Raising a lower bound one three-body moment at a time: 4 electrons in 4 orbitals of [CH₂=CHCH₂···H···CH₂CH=CH₂]⁺ with H1 1.21 Å from C2 and 1.49 Å from C10

The reacting complex [CH₂=CHCH₂···H···CH₂CH=CH₂]⁺, with H1 1.21 Å from C2 and 1.49 Å from C10, in a straight line. Bond lengths in Å: C2–H6 1.09. We keep 4 electrons in 4 delocalized RHF/6-31G* orbitals, named by their main parts, and freeze the other 42. Filled in the mean field: 1 = σ(C2–H6) + σ(C2–H1–C10), 2 = σ(C2–H6) − σ(C2–H1–C10). Empty: 3 = σ*(H1–C2), 4 = σ*(C2–H6).

Let a_p and b_p remove an up and a down electron from orbital p, and E_pq = a_p†a_q + b_p†b_q. Then H = Σ h_pq E_pq + ½ Σ (pq|rs) (E_pq E_rs − δ_qr E_ps) is defined by these rounded integrals, with h_pq = h_qp and (pq|rs) = (qp|rs) = (rs|pq). Any others are set to zero. That can drop small repulsion integrals, apart from their mean field, which we add to h. With that and the rounding, this H is only a model of the active space. Energies are in millihartree.
h11 = −2324, h22 = −2075, h33 = −1497, h44 = −1341, h12 = −52, h13 = 138, h14 = −103, h23 = −23, h24 = −67, h34 = 16
(11|11) = 553, (11|22) = 487, (11|33) = 528, (11|44) = 510, (22|22) = 473, (22|33) = 490, (22|44) = 471, (33|33) = 617, (33|44) = 457, (44|44) = 627
(12|12) = 146, (13|13) = 87, (14|14) = 74, (23|23) = 79, (24|24) = 88, (34|34) = 35
(11|12) = 38, (11|13) = −55, (11|14) = 39, (11|23) = −2, (11|24) = 12, (11|34) = −21, (22|12) = 14, (22|13) = −9, (22|14) = 23, (22|23) = −6, (22|24) = 17, (22|34) = 6, (33|12) = −48, (33|13) = −52, (33|14) = 74, (33|23) = −16, (33|24) = 61, (33|34) = 22, (44|12) = 138, (44|13) = −55, (44|14) = −11, (44|23) = 71, (44|24) = −3, (44|34) = −27
(12|13) = −34, (12|14) = −26, (12|23) = 66, (12|24) = −18, (12|34) = −36, (13|14) = −31, (13|23) = −48, (13|24) = −35, (13|34) = 16, (14|23) = −12, (14|24) = 68, (14|34) = 14, (23|24) = 17, (24|34) = 32

E₀ is the lowest energy of this finite-basis H for N↑ = 2 up and N↓ = 2 down electrons. Write u_p = a_p†a_p and d_p = b_p†b_p for the occupations. ⟨H⟩ is linear in the moments, the expectation values of normal-ordered products, which make up the reduced density matrices (RDMs). As H is real, we can take the state to be real, so that a product and its adjoint have the same moment. We also average every state over exchanging up and down, so that ⟨d1⟩ = ⟨u1⟩ and so on. Minimizing ⟨H⟩ over all values of the moments that meet a chosen set of necessary conditions is a semidefinite program, and gives a lower bound (the variational 2-RDM method, or bootstrap).

The N-representability conditions that we impose are:
- Sum rules: ⟨(N↑ − 2)X⟩ = ⟨(N↓ − 2)X⟩ = 0, where X is 1, a_p†a_q or b_p†b_q.
- Products of occupations have the moments of some probability distribution over determinants. Any other moment has the box bounds ±0.5.
- The square O†O has ⟨O†O⟩ ≥ 0 for every real combination O of the operators in a chosen basis, so that their moment matrix ⟨A†B⟩ is positive semidefinite. It has a block for each way of changing N↑ and N↓, up to exchanging them: a†a (with b†b and 1), a†b, aa, ba, a†a†, a†b†, a and a†. Complete blocks give the P (pair), Q (hole pair) and G (particle–hole) conditions.

This H is small enough to diagonalize, so we do that first. To make a trial state, we take the main kets of the exact lowest state, and optimize and round their amplitudes. This trial state, which we don't normalize, gives an upper bound. In its kets, pq creates the singlet pair a_p†b_q† + a_q†b_p†, and pp creates a_p†b_p†.
ψ = 500|11 22⟩ − 26|11 44⟩ − 24|11 33⟩ − 23|22 33⟩ + 20|12 44⟩ − 19|22 44⟩ − 15|12 33⟩ + 9|22 34⟩ − 5|11 34⟩ − 5|12 34⟩ + 4|13 24⟩ + 4|33 44⟩ + 3|11 23⟩ − |14 22⟩ + |14 33⟩
Its energy is U ≈ −6142.660, and its correlation energy, counted from its first ket, is 27. The orbitals hold 1.99, 1.98, 0.01 and 0.02 electrons. By the gap we mean U minus the lower bound, and by a gain or loss a rise or fall of the lower bound.

Let T be a product that moves one or two electrons, and let Π project on a pattern of occupations of some spin orbitals that T leaves alone, its spectators. The Cauchy–Schwarz inequality gives |⟨ΠT⟩| ≤ √(⟨ΠT†T⟩⟨ΠTT†⟩), which is the condition from a 2×2 moment matrix. For T = a1†a2, say, T†T = u2(1 − u1) and TT† = u1(1 − u2). So the right side has the probabilities of the determinants that ΠT acts on and leads to, and our distribution gives both. With one spectator for a T that moves two electrons, or two for a T that moves one, the left sides for all the patterns share a single new three-body moment z: the average of T times the spectators' occupations. Each confines z to an interval, and if the intervals don't meet, the minimizer is ruled out.

We start with these operators in the basis:
Complete blocks: a†a, a†b
The bound is then −6147.65.

At each step we add one three-body moment with its inequalities. A candidate's conflict is the highest lower end of its intervals minus the lowest upper end, which is never positive in a true state. We work it out for every new moment whose patterns can all occur. Where it is positive, we shortlist the moments with the largest conflicts, the best by a cheap score that uses ψ, and a few at random. We try each candidate by solving again, and keep the best. Those that we show or work through are picked afterwards: the winner, and a random sample of the others. Choices are made before rounding, and ties or very near ties are broken arbitrarily. Gains, losses and computed bounds follow from the rounded gaps, so a very small gain or loss shows as zero. Moments, matrix entries, weights and other diagnostics are each rounded from unrounded values, so they can disagree in the last digits, or show as zero when small. Numbers are computed in floating point unless they are called proved. Proved bounds are rounded outwards, and the windows between them come from the printed numbers, as do percentages. By the minimizer we mean the optimal moments, taken near their analytic centre if they aren't unique.

Step 1. The gap is 4.99. We try 15 candidates, and show 10.
The minimizer's likeliest determinants, leaving out mirror images, have these probabilities (and in ψ): u1u2d1d2 0.99 (0.98), u3u4d3d4 0.0068 (0.0001), u1u4d1d4 0.0012 (0.0027), u2u3d2d3 0.0011 (0.0021), u1u3d1d3 0.0006 (0.0023), u2u4d2d4 0.0003 (0.0014), u1u3d2d3 0.0002 (0.0009).
(a) Take T = a1†b1†b3a3 and z = ⟨u4T⟩. The minimizer has ⟨T⟩ = −0.090 (−0.05 in ψ; coefficient 174 in ⟨H⟩, counting every term with this moment).
For u4 = 1, |z| ≤ √(0.0068 × 0.0012) = 0.003.
For u4 = 0, |⟨T⟩ − z| ≤ √(0.00109 × 0.99) = 0.033, so −0.123 ≤ z ≤ −0.057.
The conflict is 0.054, and adding z gains 2.12.
(b) Take T = a2†b2†b3a3 and z = ⟨u1T⟩. The minimizer has ⟨T⟩ = −0.087 (−0.05 in ψ; coefficient 158 in ⟨H⟩).
For u1 = 1, |z| ≤ √(0.00063 × 0.99) = 0.025.
For u1 = 0, |⟨T⟩ − z| ≤ √(0.0068 × 0.00034) = 0.002, so −0.089 ≤ z ≤ −0.085.
The conflict is 0.060, and adding z gains 2.36.
Other candidates:
T | spectators | conflict | gain
a1†a2 | d1, d3 | 0.00053 | 0.07
a2†a3 | d2, d4 | 0.00025 | 0.00
a1†b1†b3a3 | u2 | 0.054 | 2.12
a1†b1†b4a4 | u2 | 0.064 | 1.47
a1†b1†b4a4 | u3 | 0.064 | 1.47
a2†b2†b4a4 | u1 | 0.053 | 1.36
a1†b4†b2a3 | u2 | 0.0011 | 0.13
a1†b4†b2a3 | u4 | 0.0011 | 0.13
We keep T = a2†b2†b3a3 with spectator u1.

Step 2. The gap is 2.626. We try 15 candidates, and show 6.
(a) Take T = a2†a4 and z = ⟨d1d2T⟩. The minimizer has ⟨T⟩ = 0.00028 (−0.00004 in ψ; coefficient −268 in ⟨H⟩), ⟨d1T⟩ = 0.00029 (−0.0001 in ψ; coefficient 48 in ⟨H⟩) and ⟨d2T⟩ = 0.00053 (0.0001 in ψ; coefficient 68 in ⟨H⟩).
For d1 = 1 and d2 = 1, |z| ≤ √(0.000000000025 × 0.98) = 0.00000.
For d1 = 1 and d2 = 0, |⟨d1T⟩ − z| ≤ √(0.00247 × 0.000159) = 0.00063, so −0.00034 ≤ z ≤ 0.00092.
For d1 = 0 and d2 = 1, |⟨d2T⟩ − z| ≤ √(0.001777 × 0.00382) = 0.00261, so −0.00208 ≤ z ≤ 0.00314.
For d1 = 0 and d2 = 0, |⟨T⟩ − ⟨d1T⟩ − ⟨d2T⟩ + z| ≤ √(0.0014 × 0.000000000019) = 0.00000, so 0.00054 ≤ z ≤ 0.00054.
The conflict is 0.00054, and adding z gains 0.000.
(b) Take T = a1†b1†b4a4 and z = ⟨u2T⟩. The minimizer has ⟨T⟩ = −0.053 (−0.038 in ψ; coefficient 148 in ⟨H⟩).
For u2 = 1, |z| ≤ √(0.00067 × 0.98) = 0.026.
For u2 = 0, |⟨T⟩ − z| ≤ √(0.0016 × 0.0033) = 0.002, so −0.055 ≤ z ≤ −0.051.
The conflict is 0.025, and adding z gains 0.142.
Other candidates:
T | spectators | conflict | gain
a1†b2†b3a3 | u4 | 0.021 | 0.106
a1†b2†b3a3 | d1 | 0.014 | 0.064
a2†b2†b4a3 | d3 | 0.013 | 0.011
a1†b4†b2a3 | d1 | 0.00066 | 0.006
We keep T = a1†b1†b4a4 with spectator u2.

Step 3. The gap is 2.484. We try 15 candidates, and show 8.
(a) Take T = a2†a3 and z = ⟨d2d3T⟩. The minimizer has ⟨T⟩ = 0.00931 (0.006 in ψ; coefficient −92 in ⟨H⟩), ⟨d2T⟩ = 0.01016 (0.006 in ψ; coefficient −24 in ⟨H⟩) and ⟨d3T⟩ = −0.00061 (−0.00028 in ψ; coefficient −64 in ⟨H⟩).
For d2 = 1 and d3 = 1, |z| ≤ √(0 × 0.000039) = 0.00000.
For d2 = 1 and d3 = 0, |⟨d2T⟩ − z| ≤ √(0.0004490 × 0.9864) = 0.02105, so −0.01089 ≤ z ≤ 0.03121.
For d2 = 0 and d3 = 1, |⟨d3T⟩ − z| ≤ √(0.00417 × 0.000449) = 0.00137, so −0.00198 ≤ z ≤ 0.00076.
For d2 = 0 and d3 = 0, |⟨T⟩ − ⟨d2T⟩ − ⟨d3T⟩ + z| ≤ √(0.000000000010 × 0.00033) = 0.00000, so 0.00024 ≤ z ≤ 0.00024.
The conflict is 0.00024, and adding z gains 0.006.
(b) Take T = a1†b2†b3a3 and z = ⟨u4T⟩. The minimizer has ⟨T⟩ = 0.022 (0.030 in ψ; coefficient −192 in ⟨H⟩).
For u4 = 1, |z| ≤ √(0.0010 × 0.00033) = 0.001.
For u4 = 0, |⟨T⟩ − z| ≤ √(0 × 0.98) = 0.000, so 0.022 ≤ z ≤ 0.022.
The conflict is 0.021, and adding z gains 0.168.
Other candidates:
T | spectators | conflict | gain
a2†a3 | u4, d3 | 0.0093 | 0.017
a1†b1†b4a3 | u4 | 0.010 | 0.010
a1†b2†b3a3 | u2 | 0.021 | 0.168
a1†b2†b4a4 | d1 | 0.015 | 0.248
a1†b2†b4a4 | d3 | 0.015 | 0.248
a2†b2†b4a4 | u1 | 0.0015 | 0.005
We keep T = a1†b2†b4a4 with spectator d1.

Step 4. The gap is 2.236. We try 15 candidates, and show 9.
The minimizer's likeliest determinants, leaving out mirror images, have these probabilities (and in ψ): u1u2d1d2 0.98 (0.98), u2u3d2d3 0.0039 (0.0021), u1u3d1d3 0.0027 (0.0023), u1u4d1d4 0.0025 (0.0027), u2u4d2d4 0.0017 (0.0014), u1u4d2d4 0.0009 (0.0016), u1u3d3d4 0.0004 (0.0000).
(a) Take T = a1†b1†b4a3 and z = ⟨u4T⟩. The minimizer has ⟨T⟩ = 0.0190 (0.0178 in ψ; coefficient −124 in ⟨H⟩).
For u4 = 1, |z| ≤ √(0.00063 × 0.00024) = 0.0004.
For u4 = 0, |⟨T⟩ − z| ≤ √(0 × 0.98) = 0.0000, so 0.0190 ≤ z ≤ 0.0190.
The conflict is 0.0186, and adding z gains 0.051.
(b) Take T = a1†b2†b3a3 and z = ⟨u2T⟩. The minimizer has ⟨T⟩ = 0.023 (0.030 in ψ; coefficient −192 in ⟨H⟩).
For u2 = 1, |z| ≤ √(0 × 0.98) = 0.000.
For u2 = 0, |⟨T⟩ − z| ≤ √(0.00067 × 0.0011) = 0.001, so 0.022 ≤ z ≤ 0.024.
The conflict is 0.022, and adding z gains 0.123.
Other candidates:
T | spectators | conflict | gain
a1†a2 | d3, d4 | 0.00080 | 0.111
a2†a3 | u1, d3 | 0.0082 | 0.010
a2†a3 | u4, d3 | 0.0082 | 0.010
a2†a3 | d3, d4 | 0.0084 | 0.026
a1†b1†b4a3 | u2 | 0.019 | 0.051
a1†b2†b3a3 | u4 | 0.022 | 0.123
a1†b2†b4a3 | u4 | 0.0069 | 0.011
We keep T = a1†b2†b3a3 with spectator u2.

Step 5. The gap is 2.113. We try 17 candidates, and show 11.
(a) Take T = a1†b2†b3a3 and z = ⟨d1T⟩. The minimizer has ⟨T⟩ = 0.0212 (0.030 in ψ; coefficient −192 in ⟨H⟩).
For d1 = 1, |z| ≤ √(0.000298 × 0.985) = 0.0171.
For d1 = 0, |⟨T⟩ − z| ≤ √(0.00042 × 0.00091) = 0.0006, so 0.0206 ≤ z ≤ 0.0218.
The conflict is 0.0035, and adding z gains 0.007.
(b) Take T = a1†b3†b2a4 and z = ⟨d1T⟩. The minimizer has ⟨T⟩ = 0.00100 (0.00067 in ψ; coefficient −48 in ⟨H⟩).
For d1 = 1, |z| ≤ √(0 × 0.0027) = 0.00000.
For d1 = 0, |⟨T⟩ − z| ≤ √(0.00198 × 0.000284) = 0.00075, so 0.00025 ≤ z ≤ 0.00175.
The conflict is 0.00025, and adding z gains 0.005.
Other candidates:
T | spectators | conflict | gain
a1†a2 | d2, d3 | 0.00092 | 0.248
a1†a3 | u2, d3 | 0.0025 | 0.001
a1†a3 | u4, d3 | 0.0025 | 0.001
a1†a3 | d1, d2 | 0.0025 | 0.001
a1†a4 | d1, d2 | 0.0032 | 0.004
a1†a4 | d3, d4 | 0.0032 | 0.004
a2†a3 | u1, d2 | 0.0035 | 0.001
a2†a3 | u4, d3 | 0.0053 | 0.004
a1†b1†b4a3 | d3 | 0.0012 | 0.001
We keep T = a1†a2 with spectators d2 and d3.

Step 6. The gap is 1.865. We try 13 candidates, and show 7.
(a) Take T = a2†a3 and z = ⟨d1d2T⟩. The minimizer has ⟨T⟩ = 0.0094 (0.006 in ψ; coefficient −92 in ⟨H⟩), ⟨d1T⟩ = 0.0094 (0.006 in ψ; coefficient −8 in ⟨H⟩) and ⟨d2T⟩ = 0.0101 (0.006 in ψ; coefficient −24 in ⟨H⟩).
For d1 = 1 and d2 = 1, |z| ≤ √(0 × 0.98) = 0.0000.
For d1 = 1 and d2 = 0, |⟨d1T⟩ − z| ≤ √(0.0031 × 0.00130) = 0.0020, so 0.0074 ≤ z ≤ 0.0114.
For d1 = 0 and d2 = 1, |⟨d2T⟩ − z| ≤ √(0.00078 × 0.0016) = 0.0011, so 0.0090 ≤ z ≤ 0.0112.
For d1 = 0 and d2 = 0, |⟨T⟩ − ⟨d1T⟩ − ⟨d2T⟩ + z| ≤ √(0.00030 × 0.00021) = 0.0003, so 0.0098 ≤ z ≤ 0.0104.
The conflict is 0.0098, and adding z gains 0.030.
(b) Take T = a1†b1†b4a3 and z = ⟨d3T⟩. The minimizer has ⟨T⟩ = 0.0200 (0.0178 in ψ; coefficient −124 in ⟨H⟩).
For d3 = 1, |z| ≤ √(0.00053 × 0) = 0.0000.
For d3 = 0, |⟨T⟩ − z| ≤ √(0.000205 × 0.984) = 0.0142, so 0.0058 ≤ z ≤ 0.0342.
The conflict is 0.0058, and adding z gains 0.007.
Other candidates:
T | spectators | conflict | gain
a1†a4 | d3, d4 | 0.0042 | 0.007
a1†b1†b4a3 | d2 | 0.0058 | 0.007
a2†b2†b4a3 | u1 | 0.0020 | 0.000
a2†b2†b4a4 | u1 | 0.0016 | 0.007
a2†b2†b4a4 | u3 | 0.0016 | 0.007
We keep T = a2†a3 with spectators d1 and d2.

Step 7. The gap is 1.835. We try 12 candidates, and show 7.
The minimizer's likeliest determinants, leaving out mirror images, have these probabilities (and in ψ): u1u2d1d2 0.98 (0.98), u2u3d2d3 0.0030 (0.0021), u1u4d1d4 0.0029 (0.0027), u1u3d1d3 0.0026 (0.0023), u2u4d2d4 0.0015 (0.0014), u1u4d2d4 0.0012 (0.0016), u2u3d3d4 0.0004 (0.0000).
(a) Take T = a1†a2 and z = ⟨d2d4T⟩. The minimizer has ⟨T⟩ = −0.00114 (−0.00099 in ψ; coefficient −208 in ⟨H⟩), ⟨d2T⟩ = −0.00067 (−0.000634 in ψ; coefficient 56 in ⟨H⟩) and ⟨d4T⟩ = −0.00364 (−0.00354 in ψ; coefficient 552 in ⟨H⟩).
For d2 = 1 and d4 = 1, |z| ≤ √(0.00153 × 0.001273) = 0.00140.
For d2 = 1 and d4 = 0, |⟨d2T⟩ − z| ≤ √(0.00305 × 0.000258) = 0.00089, so −0.00156 ≤ z ≤ 0.00022.
For d2 = 0 and d4 = 1, |⟨d4T⟩ − z| ≤ √(0.001954 × 0.00343) = 0.00259, so −0.00623 ≤ z ≤ −0.00105.
For d2 = 0 and d4 = 0, |⟨T⟩ − ⟨d2T⟩ − ⟨d4T⟩ + z| ≤ √(0.000135 × 0.00259) = 0.00059, so −0.00376 ≤ z ≤ −0.00258.
The conflict is 0.00118, and adding z gains 0.191.
(b) Take T = a3†a4 and z = ⟨d2d4T⟩. The minimizer has ⟨T⟩ = −0.00060 (−0.00078 in ψ; coefficient 64 in ⟨H⟩), ⟨d2T⟩ = −0.00198 (−0.0014 in ψ; coefficient 24 in ⟨H⟩) and ⟨d4T⟩ = −0.00134 (−0.00126 in ψ; coefficient −108 in ⟨H⟩).
For d2 = 1 and d4 = 1, |z| ≤ √(0.00274 × 0.000067) = 0.00043.
For d2 = 1 and d4 = 0, |⟨d2T⟩ − z| ≤ √(0.000136 × 0.00318) = 0.00066, so −0.00264 ≤ z ≤ −0.00132.
For d2 = 0 and d4 = 1, |⟨d4T⟩ − z| ≤ √(0.00456 × 0.000829) = 0.00194, so −0.00328 ≤ z ≤ 0.00060.
For d2 = 0 and d4 = 0, |⟨T⟩ − ⟨d2T⟩ − ⟨d4T⟩ + z| ≤ √(0.000067 × 0.00266) = 0.00042, so −0.00314 ≤ z ≤ −0.00230.
The conflict is 0.00187, and adding z gains 0.329.
Other candidates:
T | spectators | conflict | gain
a3†a4 | d1, d3 | 0.0019 | 0.326
a1†b1†b4a3 | d3 | 0.0054 | 0.008
a1†b2†b3a3 | d1 | 0.0029 | 0.001
a1†b2†b3a3 | d4 | 0.0029 | 0.001
a2†b2†b4a4 | u3 | 0.0017 | 0.007
We keep T = a3†a4 with spectators d2 and d4.

Step 8. The gap is 1.506. We try 15 candidates, and show 10.
(a) Take T = a1†a2 and z = ⟨u4d2T⟩. The minimizer has ⟨T⟩ = −0.00126 (−0.00099 in ψ; coefficient −208 in ⟨H⟩), ⟨u4T⟩ = −0.00377 (−0.003765 in ψ; coefficient 280 in ⟨H⟩) and ⟨d2T⟩ = −0.00101 (−0.0006 in ψ; coefficient 56 in ⟨H⟩).
For u4 = 1 and d2 = 1, |z| ≤ √(0.00173 × 0.001249) = 0.00147.
For u4 = 1 and d2 = 0, |⟨u4T⟩ − z| ≤ √(0.001384 × 0.00275) = 0.00195, so −0.00572 ≤ z ≤ −0.00182.
For u4 = 0 and d2 = 1, |⟨d2T⟩ − z| ≤ √(0.00285 × 0.000292) = 0.00091, so −0.00192 ≤ z ≤ −0.00010.
For u4 = 0 and d2 = 0, |⟨T⟩ − ⟨u4T⟩ − ⟨d2T⟩ + z| ≤ √(0.000584 × 0.00300) = 0.00132, so −0.00484 ≤ z ≤ −0.00220.
The conflict is 0.00073, and adding z gains 0.193.
(b) Take T = a2†b2†b4a4 and z = ⟨u1T⟩. The minimizer has ⟨T⟩ = −0.0557 (−0.052 in ψ; coefficient 176 in ⟨H⟩).
For u1 = 1, |z| ≤ √(0.002751 × 0.985) = 0.0521.
For u1 = 0, |⟨T⟩ − z| ≤ √(0.00081 × 0.0028) = 0.0015, so −0.0572 ≤ z ≤ −0.0542.
The conflict is 0.0021, and adding z gains 0.020.
Other candidates:
T | spectators | conflict | gain
a3†a4 | u1, d3 | 0.00077 | 0.114
a1†b1†b4a3 | d2 | 0.017 | 0.110
a1†b1†b4a3 | d3 | 0.017 | 0.110
a1†b2†b3a3 | d1 | 0.021 | 0.116
a1†b2†b4a4 | u3 | 0.0045 | 0.109
a2†b2†b4a3 | u4 | 0.012 | 0.035
a2†b2†b4a4 | u3 | 0.0022 | 0.020
a1†b3†b2a3 | d4 | 0.00035 | 0.046
We keep T = a1†a2 with spectators u4 and d2.

Step 9. The gap is 1.313. We try 15 candidates, and show 9.
(a) Take T = a1†a2 and z = ⟨u3d1T⟩. The minimizer has ⟨T⟩ = −0.00116 (−0.00099 in ψ; coefficient −208 in ⟨H⟩), ⟨d1T⟩ = −0.00032 (−0.000354 in ψ; coefficient 152 in ⟨H⟩) and ⟨u3T⟩ = 0.00241 (0.0028 in ψ; coefficient 0 in ⟨H⟩).
For u3 = 1 and d1 = 1, |z| ≤ √(0.000250 × 0.00290) = 0.00085.
For u3 = 1 and d1 = 0, |⟨u3T⟩ − z| ≤ √(0.00304 × 0.000349) = 0.00103, so 0.00138 ≤ z ≤ 0.00344.
For u3 = 0 and d1 = 1, |⟨d1T⟩ − z| ≤ √(0.001542 × 0.00240) = 0.00192, so −0.00224 ≤ z ≤ 0.00160.
For u3 = 0 and d1 = 0, |⟨T⟩ − ⟨d1T⟩ − ⟨u3T⟩ + z| ≤ √(0.001672 × 0.00168) = 0.00168, so 0.00157 ≤ z ≤ 0.00493.
The conflict is 0.00072, and adding z gains 0.100.
(b) Take T = a2†b2†b4a4 and z = ⟨u3T⟩. The minimizer has ⟨T⟩ = −0.0558 (−0.052 in ψ; coefficient 176 in ⟨H⟩).
For u3 = 1, |z| ≤ √(0.00072 × 0.0025) = 0.0013.
For u3 = 0, |⟨T⟩ − z| ≤ √(0.002641 × 0.985) = 0.0510, so −0.1068 ≤ z ≤ −0.0048.
The conflict is 0.0035, and adding z gains 0.041.
Other candidates:
T | spectators | conflict | gain
a1†a2 | u4, d1 | 0.00072 | 0.100
a3†a4 | u2, d3 | 0.00062 | 0.051
a1†b1†b4a3 | d3 | 0.017 | 0.095
a1†b2†b3a3 | d1 | 0.017 | 0.090
a1†b2†b4a4 | u3 | 0.0032 | 0.053
a2†b2†b4a3 | u1 | 0.010 | 0.018
a2†b2†b4a4 | u1 | 0.0035 | 0.041
We keep T = a1†a2 with spectators u3 and d1.

Step 10. The gap is 1.213. We try 15 candidates, and show 9.
The minimizer's likeliest determinants, leaving out mirror images, have these probabilities (and in ψ): u1u2d1d2 0.98 (0.98), u1u3d1d3 0.0027 (0.0023), u2u3d2d3 0.0026 (0.0021), u1u4d1d4 0.0025 (0.0027), u2u4d2d4 0.0016 (0.0014), u1u4d2d4 0.0012 (0.0016), u3u4d3d4 0.0006 (0.0001).
(a) Take T = a1†b1†b4a3 and z = ⟨d2T⟩. The minimizer has ⟨T⟩ = 0.0160 (0.0178 in ψ; coefficient −124 in ⟨H⟩).
For d2 = 1, |z| ≤ √(0 × 0.98) = 0.0000.
For d2 = 0, |⟨T⟩ − z| ≤ √(0.00087 × 0) = 0.0000, so 0.0160 ≤ z ≤ 0.0160.
The conflict is 0.0160, and adding z gains 0.052.
(b) Take T = a1†b2†b4a4 and z = ⟨u2T⟩. The minimizer has ⟨T⟩ = −0.0383 (−0.0396 in ψ; coefficient 272 in ⟨H⟩).
For u2 = 1, |z| ≤ √(0.001209 × 0.985) = 0.0345.
For u2 = 0, |⟨T⟩ − z| ≤ √(0.00082 × 0.00023) = 0.0004, so −0.0387 ≤ z ≤ −0.0379.
The conflict is 0.0034, and adding z gains 0.036.
Other candidates:
T | spectators | conflict | gain
a3†a4 | u2, d4 | 0.00033 | 0.012
a1†b1†b3a3 | u2 | 0.0017 | 0.007
a1†b2†b3a3 | d4 | 0.0075 | 0.049
a1†b2†b4a4 | u3 | 0.0034 | 0.036
a2†b2†b4a3 | u1 | 0.011 | 0.027
a2†b2†b4a4 | u1 | 0.0021 | 0.012
a1†b3†b2a4 | u2 | 0.00025 | 0.005
We keep T = a1†b1†b4a3 with spectator d2.

With 10 three-body moments, the bound is −6143.821 and the gap is 1.161. We stop here to keep the program small. This is what each of the earlier moments is now worth:
T | spectators | gain when added | loss if removed now
a2†b2†b3a3 | u1 | 2.36 | 1.241
a1†b1†b4a4 | u2 | 0.142 | 0.559
a1†b2†b4a4 | d1 | 0.248 | 0.118
a1†b2†b3a3 | u2 | 0.123 | 0.038
a1†a2 | d2, d3 | 0.248 | 0.011
a2†a3 | d1, d2 | 0.030 | 0.062
a3†a4 | d2, d4 | 0.329 | 0.430
a1†a2 | u4, d2 | 0.193 | 0.005
a1†a2 | u3, d1 | 0.100 | 0.057
Adding all the 230 other such moments whose patterns can all occur would leave a gap of 0.884.
For comparison, complete P, Q and G conditions with our distribution over determinants but none of these inequalities would leave a gap of 0.933. Adding the T1 and T2 conditions as well, ⟨O†O + OO†⟩ ≥ 0 for every cubic O, would leave 0.035.

The sum-of-squares certificate for the conditions that we chose, rounded to rational numbers and verified in exact arithmetic, proves E₀ ≥ −6143.821.

With the trial state, we have proved −6143.821 ≤ E₀ ≤ −6142.659, a window of 1.162, or 4.3% of ψ's correlation energy. Our earlier diagonalization gave E₀ ≈ −6142.695, so the lower bound is off by 1.126 and the upper by 0.036.